Moment hierarchy for a Kitaev–Heisenberg-type model on the hyperoctagon lattice, K = (1, 1), J = −0.3

Spins 1/2 with Pauli matrices σ = (X, Y, Z) sit on the infinite hyperoctagon lattice (the cubic three-coordinated net (10,3)-a). Its 3D cell has twelve sites (A1 to A12), and A11(−1,0,1) is A11 shifted by (−1,0,1) cells. Each cell's 18 bonds form two symmetry classes:
class 1, K₁ = 1: x-bonds A1–A9, A4–A5, A6–A7, A8–A11(−1,0,1); y-bonds A1–A2, A3–A8, A5–A12(0,1,0), A7–A10; z-bonds A2–A6, A3–A4, A9–A12(0,0,1), A10–A11 (making chains)
class 2, K₂ = 1: x-bonds A2–A3, A10–A12; y-bonds A4–A6(−1,0,0), A9–A11(0,−1,1); z-bonds A1–A8(0,−1,0), A5–A7(−1,1,0) (making dimers)
H = Σ K σᵞᵢσᵞⱼ + J Σ σᵢ·σⱼ counts each bond once, with J = −0.3. Here γ is the bond's own axis. Bound the ground-state energy per site, e.

Bounds and proved ranges are rounded outwards (lower ends down, upper ends up). Gaps and percentages come from the printed numbers.

Let k₁, k₂ be the means of ⟨σᵞσᵞ⟩ over each class and c₁, c₂ those of ⟨σ·σ⟩ over each class. Then e = k₁ + 0.5 k₂ − 0.3 c₁ − 0.15 c₂. A symmetry that permutes the bonds' axes permutes X, Y and Z with them, by a rotation that includes time reversal if the permutation is odd. One bond is diagonal in Bell states, with levels −0.1, −1.3, 0.7, 0.7. Term by term, e ≥ −(3/2) × 1.3 = −1.9500.

Any state bounds e from above. These repeat a unit along the given cell vectors, perhaps with commuting or disjoint gates on top, so that interval arithmetic can evaluate them on the infinite lattice.
optimized unit | repeated by | e ≤
24 unentangled spins | (1,0,0) (0,2,0) (0,1,−1) | −0.6071
24 spins with 36 commuting gates exp(−iθSᶻSᶻ), one a bond, in local axes | (1,0,0) (0,2,0) (0,1,−1) | −0.8464
one 13-site and one 11-site cluster | (1,0,0) (0,2,0) (0,1,−1) | −0.8103
one 13-site and one 11-site cluster joined by three 4-site and four 3-site gates | (1,0,0) (0,2,0) (0,1,−1) | −0.8820

The matrix ⟨P†Q⟩ over any list of operators is positive semidefinite in every state. A ground state averaged over symmetries keeps its energy, so entries can be equated under translations and 24 point operations, and many vanish or coincide by spin symmetries and time reversal. Optimizing over the remaining entries, or moments, is a semidefinite program, whose dual certificate is verified in interval arithmetic. The list is centred on A1, with 1 included, and reach is the sum of an operator's sites' distances from the centre, in bonds. For example, with A1, A9, A2, A8(0,−1,0) as sites 0 to 3, the matrix's real part includes
P \ Q | X₀ | X₁ | X₂ | iZ₀Y₂ | iZ₀Y₃
X₀ | 1 | k₁ | ⟨X₀X₂⟩ | k₁ | ⟨Y₀Y₃⟩
X₁ | k₁ | 1 | ⟨X₁X₂⟩ | 0 | 0
X₂ | ⟨X₀X₂⟩ | ⟨X₁X₂⟩ | 1 | −⟨X₀X₂⟩ | 0
iZ₀Y₂ | k₁ | 0 | −⟨X₀X₂⟩ | 1 | ⟨Y₂Y₃⟩
iZ₀Y₃ | ⟨Y₀Y₃⟩ | 0 | 0 | ⟨Y₂Y₃⟩ | 1

rung | operators added (how many) | moments | e ≥ | relative gap to −0.8820 | uncertified k₁, k₂, c₁, c₂ | seconds
1 | X, Y, Z to reach 1 (12); H's own bond strings to reach 1 (9) | 9 | −1.1259 | 28% | −0.58, −0.58, 0.58, 0.58 | <0.1
2 | X, Y, Z to reach 3 (66); H's own bond strings to reach 3 (27) | 200 | −1.1259 | 28% | −0.58, −0.58, 0.58, 0.58 | <0.1
3 | other Pauli strings on bonds to reach 3 (54) | 316 | −1.0207 | 16% | −0.54, −0.54, 0.47, 0.47 | <0.1
4 | products of spins two steps apart to reach 2 (81) | 705 | −1.0093 | 14% | −0.53, −0.53, 0.48, 0.47 | 0.3
5 | three-spin products to reach 3 (243) | 1335 | −0.9958 | 13% | −0.52, −0.53, 0.47, 0.46 | 1
6 | X, Y, Z to reach 5 (243); H's own bond strings to reach 5 (63); other Pauli strings on bonds to reach 7 (270) | 6987 | −0.9736 | 10% | −0.52, −0.52, 0.44, 0.45 | 75
Three-spin products live on connected triples.

Starting from rung 5's −0.9958, each group of operators is either dropped or extended by one shell, and the extensions' gains were used to choose rung 6:
operators | e ≥ if dropped | next reach (how many) | moments | e ≥ if extended
X, Y, Z | −1.0053 | 4 (138) | 2565 | −0.9875
H's own bond strings | −0.9958 | 5 (63) | 1919 | −0.9954
other Pauli strings on bonds | −1.0039 | 5 (126) | 2102 | −0.9889
products of spins two steps apart | −0.9986 | 4 (216) | 3190 | −0.9900
three-spin products | −1.0093 | 5 (324) | 3121 | −0.9953
Dropping three-spin products costs most, 0.0135 or 12% of that rung's gap. Of the extensions that were run, that of X, Y, Z gains most, 0.0083 or 7.3% of that rung's gap.

Rung 6 raises the −1.9500 found by hand to −0.9736, with a separate certificate that isn't printed. So −0.9736 ≤ e ≤ −0.8820, which is 0.2749 to 0.3665 below the unentangled state's −0.6071. Diagonalizing 12 sites with periods (1,0,0) (0,1,0) (0,0,1) gives an uncertified −0.8571, which the upper bound rules out for the infinite lattice. Minimizing and maximizing a mean under rung 5 and e ≤ −0.8820 bounds it too.
symmetry-averaged mean | rung 6, uncertified | best trial state | proved range
k₁ | −0.515 | −0.471 | −0.641 to −0.230
k₂ | −0.518 | −0.481 | −0.867 to −0.039
c₁ | 0.441 | 0.363 | not run
c₂ | 0.446 | 0.408 | −0.583 to 0.965

At other values of J, rung 5 and a state with commuting gates, its repeating unit and angles chosen afresh for each row, give these bounds, beside the rung's uncertified means:
J | e ≥ | e ≤ | relative gap | k₁ | k₂ | c₁ | c₂
−0.9 | −1.4668 | −1.2390 | 18% | −0.45 | −0.46 | 0.58 | 0.58
−0.7 | −1.2985 | −1.0708 | 21% | −0.48 | −0.49 | 0.55 | 0.54
−0.5 | −1.1411 | −0.9605 | 19% | −0.51 | −0.51 | 0.51 | 0.50
−0.1 | −0.8640 | −0.7475 | 16% | −0.54 | −0.54 | 0.40 | 0.40
0.1 | −1.0268 | −0.9182 | 12% | −0.54 | −0.54 | −1.48 | −1.48
0.5 | −1.9372 | −1.7382 | 11% | −0.53 | −0.53 | −1.53 | −1.53